Ground-state conditions on ⟨X⟩ for the transverse-field Ising ferromagnet on a bond-depleted simple cubic lattice, J = (−1, −1, −1), h = 2

Spins 1/2 with Pauli matrices X, Y, Z sit on an infinite simple cubic lattice with 4/9 of its bonds removed. Its 3D cell has three sites (A, B1, B2), and A(1,0,0) is A shifted by (1,0,0) cells. Each cell's five bonds form three symmetry classes:
class 1, J₁ = −1: A–A(1,0,0), A–A(0,1,0) (making sheets)
class 2, J₂ = −1: B1–B2(0,0,1) (making dimers)
class 3, J₃ = −1: A–B1, A–B2 (making three-site paths)
H = Σ J ZᵢZⱼ − h Σ Xᵢ counts each bond once, with h = 2. Bound x(B), the mean of ⟨X⟩ over the B sites, from both sides, for every periodic state that has the least energy per site, e.

Bounds and ranges are rounded outwards (lower ends down, upper ends up). Widths and percentages come from the printed numbers.

Let z₁, z₂, z₃ be the means of ⟨ZZ⟩ over each class and x(A), x(B) those of ⟨X⟩ over each letter's sites. Then e = −(2/3)z₁ − (1/3)z₂ − (2/3)z₃ − (2/3)x(A) − (4/3)x(B). A ground state is stationary, ⟨[H, O]⟩ = 0 for any local O. It is also stable, ⟨P†[H, P]⟩ ≥ 0, as no local operator P can lower its energy (Bratteli–Kishimoto–Robinson). Both conditions are linear in the state, so they survive averaging over symmetries.

Call B1 site 0 and its neighbours B2(0,0,1), A sites 1 to 2. Then
  [H, Z₀]/2i = 2Y₀
  [H, Y₀]/2i = −2Z₀ + X₀Z₁ + X₀Z₂
For P = aZ₀ + ibY₀, stability reads a²(2x(B)) + 2ab(2) + b²(2x(B) + z₂ + z₃) ≥ 0 for all real a and b. So x(B) > 0 and, since |⟨ZZ⟩| ≤ 1, the determinant gives 2x(B)² + 2x(B) ≥ 2. That alone proves x(B) ≥ 0.618.
Stationarity of Y₀Z₁, with equivalent strings merged, is
  x(B) + 2⟨Y₀Y₁⟩ − 2z₂ + ⟨X₀Z₁Z₂⟩ = 0.

Any state bounds e from above. These repeat a unit along the given cell vectors, perhaps with commuting or disjoint gates on top, so that interval arithmetic can evaluate them on the infinite lattice.
optimized unit | repeated by | e ≤
three unentangled spins | (1,0,0) (0,1,0) (0,0,1) | −2.3804
three spins with 5 commuting gates exp(−iθSᶻSᶻ), one a bond, in local axes | (1,0,0) (0,1,0) (0,0,1) | −2.4025
one 12-site cluster | (2,−2,0) (1,1,0) (1,−1,1) | −2.3973
one 12-site cluster joined by two 4-site and one 2-site gate | (2,0,0) (0,2,0) (0,0,1) | −2.4027

The matrix ⟨P†Q⟩ over any list of operators is positive semidefinite in every state. A ground state averaged over symmetries keeps its energy, so entries can be equated under translations and 16 point operations, and many vanish or coincide by spin symmetries and time reversal. Optimizing over the remaining entries, or moments, is a semidefinite program, whose dual certificate is verified in interval arithmetic. Lists are centred on A and B1, with 1 included, and reach is the sum of an operator's sites' distances from the centre, in bonds. This positivity uses X, Y, Z to reach 2 (75+27); H's own bond strings to reach 1 (6+2); other Pauli strings on bonds to reach 1 (48+16); products of spins two steps apart to reach 2 (297+63). Stability uses X, Y, Z to reach 2 (75+27); bond strings to reach 1 (54+18). The equations come from those short products O of two listed operators whose commutator needs no new moment. Each row minimizes and maximizes x(B), and also e where no trial energy is assumed.
row | constraints | moments | equations | x(B) | width, of the possible 2 | e | seconds for x(B)
1 | positivity, and e at most the unentangled state's | 1103 | 0 | 0.681 to 0.915 | 12% | ≥ −2.4067 | 7
2 | positivity, and e at most the best trial state's | 1103 | 0 | 0.765 to 0.857 | 4.6% | ≥ −2.4067 | 6
3 | positivity and stationarity, with no trial state | 1103 | 35 | −0.950 to 0.950 | 95% | −2.4065 to 2.4065 | 4
4 | row 3, and stability for P on one site | 1103 | 35 | 0.776 to 0.950 | 8.7% | −2.4065 to −2.0162 | 6
5 | row 3, and stability for sums of one-site operators | 1195 | 70 | 0.796 to 0.947 | 7.6% | −2.4063 to −2.1205 | 8
6 | row 5, with bond strings in those sums | 1425 | 154 | 0.810 to 0.946 | 6.8% | −2.4063 to −2.1919 | 13
7 | row 6 without stationarity | 1425 | 0 | 0.810 to 0.949 | 7.0% | −2.4067 to −2.1820 | 8
8 | row 6, and e at most the best trial state's | 1425 | 154 | 0.810 to 0.823 | 0.65% | ≥ −2.4063 | 9
9 | row 8 with longer lists | 3370 | 383 | 0.810 to 0.820 | 0.50% | ≥ −2.4053 | 69

Row 9 takes X, Y, Z to reach 3 (189+93); H's own bond strings to reach 3 (28+8) for positivity and X, Y, Z to reach 3 (189+93) for stability. The trial energy alone (row 2) leaves a window of 0.092, stability and stationarity alone (row 6) leave 0.136, and together (row 8) they leave 0.013. With no wavefunction at all, the conditions prove e ≤ −2.1919, which is weaker than even the unentangled state.

The rows' certificates aren't printed. Row 9 gives the best lower bound on e, and a trial state the best upper one. So −2.4053 ≤ e ≤ −2.4027, which is 0.0223 to 0.0249 below the unentangled state's −2.3804. Quantum Monte Carlo on 1200 sites at temperature 1/10 gives an uncertified −2.4026 ± 0.0004, which is 0.0001 above the upper bound, but within its error of it.
The result is 0.810 ≤ x(B) ≤ 0.820, from row 9. The unentangled state has 0.793, which is ruled out, and the best trial state has 0.811. Row 8 also bounds other symmetry-averaged means:
mean | proved range
z₁ | 0.803 to 0.835
z₂ | 0.410 to 0.429
z₃ | 0.511 to 0.532
ZZ on A–B1(1,0,0) (2 steps apart) | 0.486 to 0.513
ZZ on A–A(1,1,0) (2 steps apart) | 0.794 to 0.832
ZZ on A–B1(1,1,0) (3 steps apart) | 0.476 to 0.518

At other fields, row 6 needs no trial state to give:
h | x(B) | e | width of e's range, relative to its lower end
0.5 | 0.249 to 0.812 | −1.7154 to −0.8450 | 51%
1 | 0.488 to 0.880 | −1.8610 to −1.2801 | 31%
1.5 | 0.681 to 0.921 | −2.0965 to −1.7302 | 17%
2.5 | 0.889 to 0.962 | −2.7741 to −2.6620 | 4.0%
3 | 0.937 to 0.973 | −3.1883 to −3.1386 | 1.6%
4 | 0.979 to 0.985 | −4.1136 to −4.1058 | 0.19%